The 2pσ level of CH⁶⁺ at R = 1 bohr

An electron in ℝ³ has H = −½Δ − 6/r_A − 1/r_B in atomic units, with A and B fixed 1 apart. In ξ = r_A+r_B and η = r_B−r_A, 2pσ has axial angular momentum m = 0, no node in ξ and one node in η. We enclose the 2pσ eigenvalue E.

Bounds are rounded outwards (lower ones down, upper ones up). Gaps and percentages come from the printed numbers, unless stated otherwise.

At R = 0 the level is the 2p state of charge 7, at −49/8. 1sσ and 2pσ never cross, so at large R they end at −18 (n = 1 on A) and −9/2 (n = 2 on A), 2pσ with parabolic numbers n₁ = 0, n₂ = 1.

With E = −2p², 2r_Ar_B(H−E) splits into
X = −∂(ξ²−1)∂ + p²(ξ²−1) − 7ξ on ξ > 1 and Y = −∂(1−η²)∂ + p²(1−η²) − 5η on |η| < 1.
Let α be X's lowest eigenvalue, and β Y's second. Both grow with p, and they cancel at the p of 2pσ. So any p and λ with α ≥ λ ≥ −β prove E ≥ −2p², and the reverse inequalities prove the reverse.

For a lower bound take p = 1.75 and λ = −4.65, and put ν = 7/2p = 2 and x = 3.5(ξ−1). Expand in Laguerre functions, f = e^(−x/2) Σ cₖLₖ(x). X is the diagonal 7(k+1/2) − ν(ν−1) − 7, plus D†D with D = x d/dx + x/2 − 1. D†D is a sum of squares that link neighbouring k. Dropping the squares that reach k ≥ 2 can only lower X + 4.65. It leaves a diagonal tail ≥ 13.1 and this form, exact in the proof and rounded here:
−0.85c₀² + 6.15c₁² + (c₀ + c₁)².
Gaussian elimination, here and below on the exact form, gives the pivots 0.150 (c₀), 0.483 (c₁). Each negative one counts an eigenvalue under λ, and with no negative pivot, α ≥ −4.65.

On series Σ (2l+1)uₗPₗ(η) of Legendre polynomials, Y − 4.65 has the form Σ [(2l+1)(l²+l−9.65)uₗ² + 5(l+1)(uₗ−uₗ₊₁)² + 3.0625(l+1)(l+2)(uₗ−uₗ₊₂)²/(2l+3)]. Dropping the squares that reach l ≥ 5 leaves a tail ≥ 20.35 and this symmetric 5×5 band matrix:
l | diagonal | to l+1 | to l+2 | pivot
0 | −2.608 | −5 | −2.042 | −2.61
1 | −4.275 | −10 | −3.675 | 5.31
2 | 14.04 | −15 | −5.25 | 8.66
3 | 55.13 | −20 | – | 9.97
4 | 118.4 | – | – | 14.8
With one negative pivot, β ≥ 4.65 and E ≥ −2(1.75)² ≥ −6.13.

For an upper bound keep every square, but set the coefficients with k ≥ 2 or l ≥ 5 to zero, which can only raise α and β. At p = 1.73, λ = −4.7 and ν = 350/173, X + 4.7 gives
−0.9099c₀² + 6.010c₁² + (1.023c₀ + c₁)² + (0.02312c₁)²,
which is about −0.35 at (c₀, c₁) = (6, −1), so α < −4.7. Y − 4.7 gives Σ [(2l+1)(l²+l−9.7)uₗ² + 5(l+1)(uₗ−uₗ₊₁)² + 2.9929(l+1)(l+2)(uₗ−uₗ₊₂)²/(2l+3)]:
l | diagonal | to l+1 | to l+2 | pivot
0 | −2.705 | −5 | −1.995 | −2.70
1 | −4.509 | −10 | −3.591 | 4.73
2 | 13.63 | −15 | −5.131 | 6.68
3 | 61.34 | −20 | – | 0.0376
4 | 151.0 | – | – | −32776
With 2 negative pivots, β < 4.7 and E < −5.98.

Keeping N Laguerre and L Legendre terms, and tuning p, gives these bounds on E. The spreads are the distances between the two bounds on α, and on β, at the true p.
N | L | α spread | β spread | lower | upper | gap/(−E) | time
0 | 0 | – | – | −48.0 | none | – | 5 ms
2 | 3 | 3×10⁻⁶ | 1 | −7.34 | −5.71 | 27% | 7 ms
2 | 5 | 3×10⁻⁶ | 0.05 | −6.103 | −6.042 | 1.0% | 7 ms
2 | 7 | 3×10⁻⁶ | 0.0001 | −6.04582 | −6.04568 | 0.0023% | 7 ms
2 | 9 | 3×10⁻⁶ | 5×10⁻⁸ | −6.0456910 | −6.0456868 | 6.9×10⁻⁵% | 7 ms
3 | 9 | 4×10⁻⁸ | 5×10⁻⁸ | −6.04568786 | −6.04568774 | 2.0×10⁻⁶% | 6 ms
The first row, with no squares, solves 2p + 3.5/p − 12.25/p² = 10. With long cuts but one whole group of squares omitted, the bound is −21.3 without 5(1−η) (252% too low), −11.7 without p²(1−η²) (94% too low) and −6.89 without D†D (14% too low).

Uncertified, the eigenfunctions of X and Y for 2pσ have ⟨ξ⟩ = 1.380, ⟨ξ²⟩ = 2.038, ⟨η⟩ = −0.094 and ⟨η²⟩ = 0.326. So ⟨1/r_A⟩ = 2(1.380 − 0.094)/(2.038 − 0.326) = 1.50, ⟨1/r_B⟩ = 2(1.380 + 0.094)/(2.038 − 0.326) = 1.72. Their unrounded values give ⟨−½Δ⟩ = 4.69 and, by the virial theorem, dE/dR = 1.4.

Changing the number of η nodes from 1, cuts that reach a gap of 0.01% before rounding give:
level | ξ, η nodes | p | N | L | E
1sσ | 0, 0 | 3.1 | 2 | 8 | [−19.003, −19.001]
2pσ | 0, 1 | 1.7 | 2 | 7 | [−6.0459, −6.0456]
3dσ | 0, 2 | 1.2 | 3 | 7 | [−3.0021, −3.0019]
4fσ | 0, 3 | 0.88 | 4 | 7 | [−1.5644, −1.5642]
5gσ | 0, 4 | 0.70 | 5 | 8 | [−0.98704, −0.98702]